Onsager's lower bound for Y¹⁰⁺

Y¹⁰⁺ (copper-like yttrium) has 29 electrons and a fixed nucleus, with H = Σᵢ(−½∇ᵢ² − 39/rᵢ) + W (continuum, nonrelativistic, atomic units), where W sums 1/rᵢⱼ over 406 pairs. Bound its lowest energy E by replacing W with a one-electron potential.

Bounds are rounded outwards (lower ones down, upper ones up). Gaps and percentages come from the printed numbers.

The Hartree–Fock determinant [Ar] 3d¹⁰ 4s ²S gives E ≤ −3301.5. Its repulsion, 1072.2, is a spherical Hartree energy of 1173.6 less X = 101.4 for exchange and self-interaction. Dropping W leaves hydrogenic shells with 2, 8, 18 and 1 electrons, so E ≥ −39²(2/2 + 8/8 + 18/18 + 1/32) ≥ −4610.6.

Smear each electron into a unit cloud ∝ exp(−|x − xᵢ|²/s²). By Newton's theorem two clouds repel by at most 1/rᵢⱼ, and the 29 clouds minus any screening charge σ have positive Coulomb energy, a square that we drop. If σ is a sum of Gaussians with charges q and radii a,

W ≥ Σᵢu(rᵢ) − D,  u(r) = Σq erf(r/√(a² + s²))/r − 1/(√(2π)s),  D = ΣΣqq′/√(π(a² + a′²)).

The electrons are now independent, so E is at least the sum of the 29 lowest levels of −½∇² − 39/r + u, less D. One Gaussian, with q = 25.4, a = 0.26 and s = 0.093, makes u = 25.4 erf(r/√0.076249)/r − 1/(0.093√(2π)) and D = 25.4²/(0.26√(2π)) ≤ 989.93. Sturm counts bound the levels from below, per electron: 1s² −661.88, 2s² −101.78, 2p⁶ −98.86, 3s² −25.70, 3p⁶ −23.20, 3d¹⁰ −17.48, 4s −13.87, so E ≥ −2499.75 − 989.93 ≥ −3489.7.

Mean radii run from 0.039 to 1.1, so let each electron take, at each r, the allowed s that makes u largest. Each row refits the parameters (the first four rows start from the later ones), and its gap is measured from −3301.5.

Gaussians in σ | total charge | allowed widths | E ≥ | gap | gap/X | seconds
1 | 25.4 | 0.093 | −3489.7 | 188.2 | 1.86 | 0.7
4 | 28.9 | 0.079 | −3457.5 | 156.0 | 1.54 | 0.6
4 | 28.9 | 0.05, 0.14 | −3414.9 | 113.4 | 1.12 | 0.9
4 | 28.9 | 0.039, 0.075, 0.16 | −3406.1 | 104.6 | 1.03 | 0.9
1 | 24.3 | all | −3453.6 | 152.1 | 1.50 | 0.4
2 | 28 | all | −3398.5 | 97.0 | 0.957 | 0.6
3 | 28.5 | all | −3395.3 | 93.8 | 0.925 | 2
4 | 28.9 | all | −3395.0 | 93.5 | 0.922 | 2

Of the first row's gap, more Gaussians alone remove 17%, free widths alone 19%, and both 50%.

With the single width 0.079, (q, a) = (1.5, 0.082), (6.2, 0.13), (14, 0.34), (7.2, 0.59) gives D ≤ 1069.91 and, per electron, the lower bounds 1s² −647.98, 2s² −97.04, 2p⁶ −92.26, 3s² −23.61, 3p⁶ −21.15, 3d¹⁰ −15.81, 4s −11.72, so E ≥ −2387.54 − 1069.91 ≥ −3457.5.

The last row's (q, a) = (1.8, 0.039), (6.3, 0.12), (14.2, 0.34), (6.6, 0.63) gives D ≤ 1137.05 (the unrounded sum of self-energies near 33.1, 132, 237, 27.6 and cross terms near 101, 84.3, 21.2, 280, 73.2, 148). At a few radii, with one term for each Gaussian and the smeared electron's self-energy last, adding the terms as rounded:

r | best s | u(r) | screened charge 39 − ru
0.02 | 0.027 | 40 + 57 + 47 + 12 − 15 = 141 | 36.2
0.05 | 0.035 | 29.6 + 54.0 + 46.5 + 11.8 − 11.4 = 130.5 | 32.5
0.1 | 0.052 | 17.5 + 45.4 + 45.3 + 11.7 − 7.7 = 112.2 | 27.8
0.2 | 0.084 | 9.0 + 29.8 + 41.2 + 11.3 − 4.7 = 86.6 | 21.7
0.5 | 0.18 | 3.60 + 12.59 + 26.52 + 9.50 − 2.22 = 49.99 | 14.0
1 | 0.40 | 1.80 + 6.30 + 14.10 + 6.22 − 1.00 = 27.42 | 11.6
2 | 0.90 | 0.90 + 3.14 + 7.08 + 3.27 − 0.44 = 13.95 | 11.1

Its lowest levels, beside those of the bare nucleus:

subshell | electrons | −39²/2n² | level ≥ | running sum
1s | 2 | −761 | −625.85 | −1251.70
2s | 2 | −190 | −92.69 | −1437.08
2p | 6 | −190 | −86.24 | −1954.52
3s | 2 | −84.5 | −21.35 | −1997.22
3p | 6 | −84.5 | −18.80 | −2110.02
3d | 10 | −84.5 | −13.99 | −2249.92
4s | 1 | −47.5 | −7.97 | −2257.89

So E ≥ −2257.89 − 1137.05 ≥ −3395.0, and the gap of 93.5 is 2.8% of the upper bound's size and 8.7% of the repulsion. Deleting each Gaussian in turn, without refitting, costs 35, 175, 280 and 30.

Evaluating each step in the determinant splits the gap (uncertified):

source | first row | last row
smearing | 94.1 | 41.3
square: clouds about their mean | 60.8 | 50.7
square: that mean minus σ | 25.4 | 0.4
the rest: orbital relaxation, mesh and rounding | 7.9 | 1.1

The hole energy, u minus the potential of σ, stands in for exchange. Per electron:

orbital | ⟨r⟩ | s there | exchange | hole energy | ratio
1s | 0.039 | 0.032 | −13.3 | −20.1 | 1.5
2s | 0.17 | 0.074 | −5.01 | −8.83 | 1.8
2p | 0.15 | 0.068 | −4.89 | −9.81 | 2.0
3s | 0.48 | 0.17 | −2.23 | −3.97 | 1.8
3p | 0.48 | 0.17 | −2.07 | −4.04 | 2.0
3d | 0.46 | 0.16 | −1.80 | −4.02 | 2.2
4s | 1.1 | 0.45 | −0.551 | −1.47 | 2.7

Summed over the determinant's electrons, hole energies overshoot exchange by 14, 37, 38 and 0.92 in shells n = 1, 2, 3 and 4. The gap is 13 times the 4s orbital's binding energy, 7.40, far too coarse for ionization energies.